Closed-walk bounds for the Kitaev model on a 1/6-depleted honeycomb lattice, K = (3, 3, 2, 3)

Spins 1/2, with their three Pauli matrices Γ, sit on an infinite honeycomb lattice with 1/6 of its sites removed. Its 2D cell has ten sites (A1 to A4, B1, B2, C1 to C4), and A3(1,0) is A3 shifted by (1,0) cells. Each cell's twelve bonds form four symmetry classes:
class 1, K₁ = 3: A1–B1, A2–B1, A3–B2, A4–B2 (making three-site paths)
class 2, K₂ = 3: C1–C2, C3–C4 (making dimers)
class 3, K₃ = 2: A1–A3(1,0), A2–A4(1,1) (making dimers)
class 4, K₄ = 3: A1–C1, A2–C3, A3–C2, A4–C4(0,−1) (making dimers)
A site uses a different Γ for each of its bonds in H = Σ K ΓᵢΓⱼ. Bound the ground-state energy per site, e, without assuming a flux sector.

Bounds are rounded outwards (lower ones down, upper ones up), and any percentage after “over” down. Gaps come from the printed bounds.

Kitaev's mapping turns H into free Majorana fermions with conserved bond signs uᵢⱼ = −uⱼᵢ = ±1. For the best signs, e = −⟨|ε|⟩/2, averaged over the eigenvalues ε of Mᵢⱼ = iKuᵢⱼ. Row sums show |ε| ≤ 8. The moments μₙ = ⟨εⁿ⟩ count closed walks, and odd loops cancel against their reverses. Let w₁ be the mean product of iu around these loops, from −1 (π flux) to 1:
w₁: A1–C1–C2–A3–B2–A4–C4(0,−1)–C3(0,−1)–A2(0,−1)–A4(1,0)–B2(1,0)–A3(1,0), two dodecagons a cell
With ΣK² = 22 at A1, 18 at B1 and 18 at C1,
  μ₂ = 98/5
  μ₄ = 3038/5
  μ₆ = 107588/5
  μ₈ = 4067486/5
  μ₁₀ = 159889388/5
  μ₁₂ = 6449523788/5 + (5668704/5)w₁
  μ₁₄ = 264967206056/5 + (939115296/5)w₁
  μ₁₆ = 11035524725726/5 + (94878988416/5)w₁

Cauchy–Schwarz gives e ≥ −√μ₂/2 ≥ −2.2136. An even polynomial that touches t = |ε| from above at 3 and 6 uses more:
  32076 + 6075t² − 108t⁴ + t⁶ − 26244t = (t − 3)²(t − 6)²(99 + 18t + t²) ≥ 0.
Averaging gives 26244⟨|ε|⟩ ≤ 535214/5 for any flux. So e ≥ −267607/131220 > −2.0394.

For a trial sector, take u = 1 along each bond as listed, but −1 on A2–A4(1,1), repeated in every cell. Then w₁ = −1, and this sector has μ₄ = 3038/5 and μ₆ = 107588/5. Hölder's inequality gives e ≤ −√(μ₂³/μ₄)/2 ≤ −1.7601, and polynomials under |ε| of degree 8, 12, 16, 20 and 60 give −1.8965, −1.9429, −1.9592, −1.9665 and −1.9821. An uncertified band sum is −1.9831.

Any even polynomial above |ε| on [0, 8] bounds e from below once every loop is given its worst flux. A linear program picks one of each degree, and Sturm's theorem checks it. The last two columns describe the uncertified optimum, and like the gap they use the loop relations.
degree | loop types | e ≥ | with loop relations | relative gap to −1.9821 | touches at t | w₁
2 | 0 | −2.2136 | −2.2136 | 12% | 4.4 | –
4 | 0 | −2.1214 | −2.1214 | 7.0% | 3.8, 8.0 | –
6 | 0 | −2.0352 | −2.0352 | 2.7% | 2.5, 6.0 | –
8 | 0 | −2.0227 | −2.0227 | 2.0% | 2.3, 5.8, 8.0 | –
10 | 0 | −2.0018 | −2.0018 | 0.99% | 1.7, 4.7, 6.4 | –
12 | 1 | −1.9992 | −1.9992 | 0.86% | 1.7, 4.5, 6.4, 8.0 | −1
14 | 1 | −1.9927 | −1.9927 | 0.53% | 1.4, 3.6, 5.3, 6.5 | −1
16 | 1 | −1.9915 | −1.9915 | 0.47% | 1.3, 3.4, 5.2, 6.5, 8.0 | −1
18 | 2 | −1.9883 | −1.9883 | 0.31% | 1.1, 2.9, 4.7, 5.7, 6.5 | −1
20 | 3 | −1.9878 | −1.9876 | 0.28% | 1.1, 2.7, 4.5, 5.6, 6.5, 8.0 | −1
The 4 loop relations at degree 20 are the linear inequalities that follow when two loops' signs fix that of a third.

The best lower bound is the table's entry for degree 20 with loop relations, from a separate polynomial that isn't printed. So −1.9876 ≤ e ≤ −1.9821. At degree 20 with the loop relations, w₁ ≥ 0.59 would force e ≥ −1.9820, so over 20% of those dodecagons have π flux. The 0.0055 between the bounds is too wide for this energy argument to fix the sign of w₁.